A ground-state bootstrap for a spin-½ chain with XXZ, ZXX, XZ, ZX and X terms

Each site n ∈ ℤ has a spin ½, with Pauli matrices Xₙ, Yₙ, Zₙ, and

H = Σₙ [−XₙXₙ₊₁Zₙ₊₂ − ZₙXₙ₊₁Xₙ₊₂ + 0.5 (XₙZₙ₊₁ + ZₙXₙ₊₁ + Xₙ)].

Without a trial state, bound ⟨ZₙXₙ₊₁⟩ and the energy per site, e, in every translation-invariant ground state.

Bounds are rounded outwards (lower ones down, upper ones up). Widths and percentages come from the printed bounds.

A ground state is stationary and no local operator A can lower its energy, so ⟨[H, A]⟩ = 0 and ⟨A†[H, A]⟩ ≥ 0. Here

[H, Xₙ] = 2i(0.5Xₙ₋₁Yₙ + 0.5YₙXₙ₊₁ − Xₙ₋₂Xₙ₋₁Yₙ − YₙXₙ₊₁Xₙ₊₂),
[H, Yₙ] = 2i(0.5Zₙ − 0.5Xₙ₋₁Xₙ + 0.5Zₙ₋₁Zₙ − 0.5XₙXₙ₊₁ + 0.5ZₙZₙ₊₁ + Xₙ₋₂Xₙ₋₁Xₙ − Zₙ₋₂Xₙ₋₁Zₙ − Xₙ₋₁ZₙZₙ₊₁ − Zₙ₋₁ZₙXₙ₊₁ + XₙXₙ₊₁Xₙ₊₂ − ZₙXₙ₊₁Zₙ₊₂),
[H, Zₙ] = 2i(−0.5Yₙ − 0.5Zₙ₋₁Yₙ − 0.5YₙZₙ₊₁ + Zₙ₋₂Xₙ₋₁Yₙ + Xₙ₋₁YₙZₙ₊₁ + Zₙ₋₁YₙXₙ₊₁ + YₙXₙ₊₁Zₙ₊₂).

A semidefinite program over locally translation-invariant density matrices on four spins gives only ⟨ZₙXₙ₊₁⟩ ≥ −0.708. Each line adds one equation, or the real part of one inequality, rescaled and with its strings translated to the origin. It was picked for its gain and brevity, from up to 12 violated ones tried at that step. Its value at the previous optimum and the program's new bound follow. Any last steps that gained almost nothing are left out.
- A = Y₁X₂: ⟨X₁ − Z₁X₂ + 2Z₁Z₂ − 2X₁X₃ + 2Z₁Z₃ + X₁X₂X₃ − Y₁Y₂X₃ − Z₁Z₂X₃ − 2X₁X₂X₃X₄ + 2Y₁Y₂X₃X₄ + 2Z₁X₂Z₃X₄⟩ = 0 (was 2.71), and now ⟨ZₙXₙ₊₁⟩ ≥ −0.628.
- A = X₁ + 2X₂ − 2X₁X₂: ⟨12Z₁ − 13X₁Z₂ − 13Z₁X₂ − 16X₁Z₃ − 8Z₁X₃ + 26X₁X₂Z₃ + 12X₁Z₂X₃ + 26Z₁X₂X₃ − 8X₁X₂Z₃X₄ − 16X₁Z₂X₃X₄⟩ ≥ 0 (was −9.08), and now ⟨ZₙXₙ₊₁⟩ ≥ −0.624.

Starting afresh from ⟨ZₙXₙ₊₁⟩ ≤ 0.708:
- A = 2Z₁Y₂ − iZ₁Z₂: ⟨5X₁ + 4Z₁ + 2X₁X₂ − X₁Z₂ + 7Z₁X₂ − 4Z₁X₃ − 6X₁X₂Z₃ − 12Z₁X₂X₃ − 4Z₁X₂X₃X₄⟩ ≤ −2 (was 4.95), and now ⟨ZₙXₙ₊₁⟩ ≤ 0.626.
- A = Z₁Y₂: ⟨Z₁ − Y₁Y₂ − 2Z₁X₂ + Z₁Z₂ − Z₁X₂X₃ − Z₁Y₂Y₃ + Z₁Z₂Z₃ + 2Z₁X₂X₃X₄ + 2Z₁X₂Y₃Y₄ − 2Z₁Z₂X₃Z₄⟩ = 0 (was −1.50), and now ⟨ZₙXₙ₊₁⟩ ≤ 0.586.
- A = Y₁X₂: ⟨X₁ − Z₁X₂ + 2Z₁Z₂ − 2X₁X₃ + 2Z₁Z₃ + X₁X₂X₃ − Y₁Y₂X₃ − Z₁Z₂X₃ − 2X₁X₂X₃X₄ + 2Y₁Y₂X₃X₄ + 2Z₁X₂Z₃X₄⟩ = 0 (was 0.88), and now ⟨ZₙXₙ₊₁⟩ ≤ 0.575.
- A = X₁Y₂: ⟨X₁ − X₁Z₂ + 2Z₁Z₂ − 2X₁X₃ + 2Z₁Z₃ + X₁X₂X₃ − X₁Y₂Y₃ − X₁Z₂Z₃ − 2X₁X₂X₃X₄ + 2X₁X₂Y₃Y₄ + 2X₁Z₂X₃Z₄⟩ = 0 (was −0.83), and now ⟨ZₙXₙ₊₁⟩ ≤ 0.567.

Starting afresh from e ≤ 1.474:
- A = 3Y₂ − iZ₁Z₂: ⟨X₁ − 6Z₁ − 20X₁Z₂ − 6Y₁Y₂ − 20Z₁X₂ − 6Z₁Z₃ + 58X₁X₂Z₃ + 12X₁Y₂Y₃ + 58Z₁X₂X₃ + 12Z₁X₃Z₄⟩ ≥ 6 (was −87.13), and now e ≤ 0.469.
- A = Y₁Z₂ − 2iZ₁Z₂: ⟨10X₁ + 8Z₁ + 4X₁X₂ + 11X₁Z₂ + Z₁X₂ − 8X₁Z₃ − 18X₁X₂Z₃ − 18Z₁X₂X₃ − 8X₁X₂X₃Z₄⟩ ≤ −4 (was 12.87), and now e ≤ 0.268.
- A = Y₁Z₂ − Z₁Y₂ + 2iZ₁Z₂: ⟨4X₁ + 2X₁Z₂ + 10Z₁X₂ + 3X₁Z₃ − 5Z₁X₃ − 14X₁X₂Z₃ − 10Z₁X₂X₃ + 2Z₁X₂X₄ + 2X₁X₃Z₄ + 4X₁X₂X₃Z₄ − 4Z₁X₂X₃X₄⟩ ≤ 0 (was 8.06), and now e ≤ 0.170.

The state may be averaged over complex conjugation and over the Pauli strings that commute with H, which settles many equations. With the remaining ones that fit the window (for single strings A within it), and the inequalities of all A on k adjacent spins, the bounds are as follows. Widths are those of e, relative to the estimate |e| ≈ 1.84331 from the trial state below.

spins | k | equations | ⟨ZₙXₙ₊₁⟩ | e | width / |e| | time
3 | 1 | 1 | −0.708 to 0.708 | −2.434 to 0.324 | 150% | 0.07 s
4 | 2 | 5 | −0.611 to 0.514 | −1.923 to −0.111 | 98% | 0.2 s
5 | 3 | 22 | −0.553 to 0.089 | −1.8650 to −0.821 | 57% | 2 s
6 | 3 | 94 | −0.531 to 0.035 | −1.864 to −0.854 | 55% | 29 s

A matrix-product state of bond dimension 32 has ⟨ZₙXₙ₊₁⟩ = −0.5222 and proves e ≤ −1.84331. On five spins:

conditions | ⟨ZₙXₙ₊₁⟩
equations only | −0.577 to 0.611
equations, k = 1 | −0.577 to 0.580
equations, k = 2 | −0.571 to 0.436
equations, k = 3 | −0.553 to 0.089
e ≤ −1.84331 only | −0.559 to −0.451
equations, k = 3, e ≤ −1.84331 | −0.541 to −0.480

The interval from commutators, of width 0.642, is 5.9 times wider than the one from the trial energy, of width 0.108. On five spins positivity alone gives e ≥ −1.8664, and commutators raise that to −1.8650, closing about 6% of its gap to −1.84331. Without a trial state, the best bounds are −0.531 ≤ ⟨ZₙXₙ₊₁⟩ ≤ 0.035 and −1.864 ≤ e ≤ −0.854. They come from the first table's row for six spins. The programs' certificates are not printed.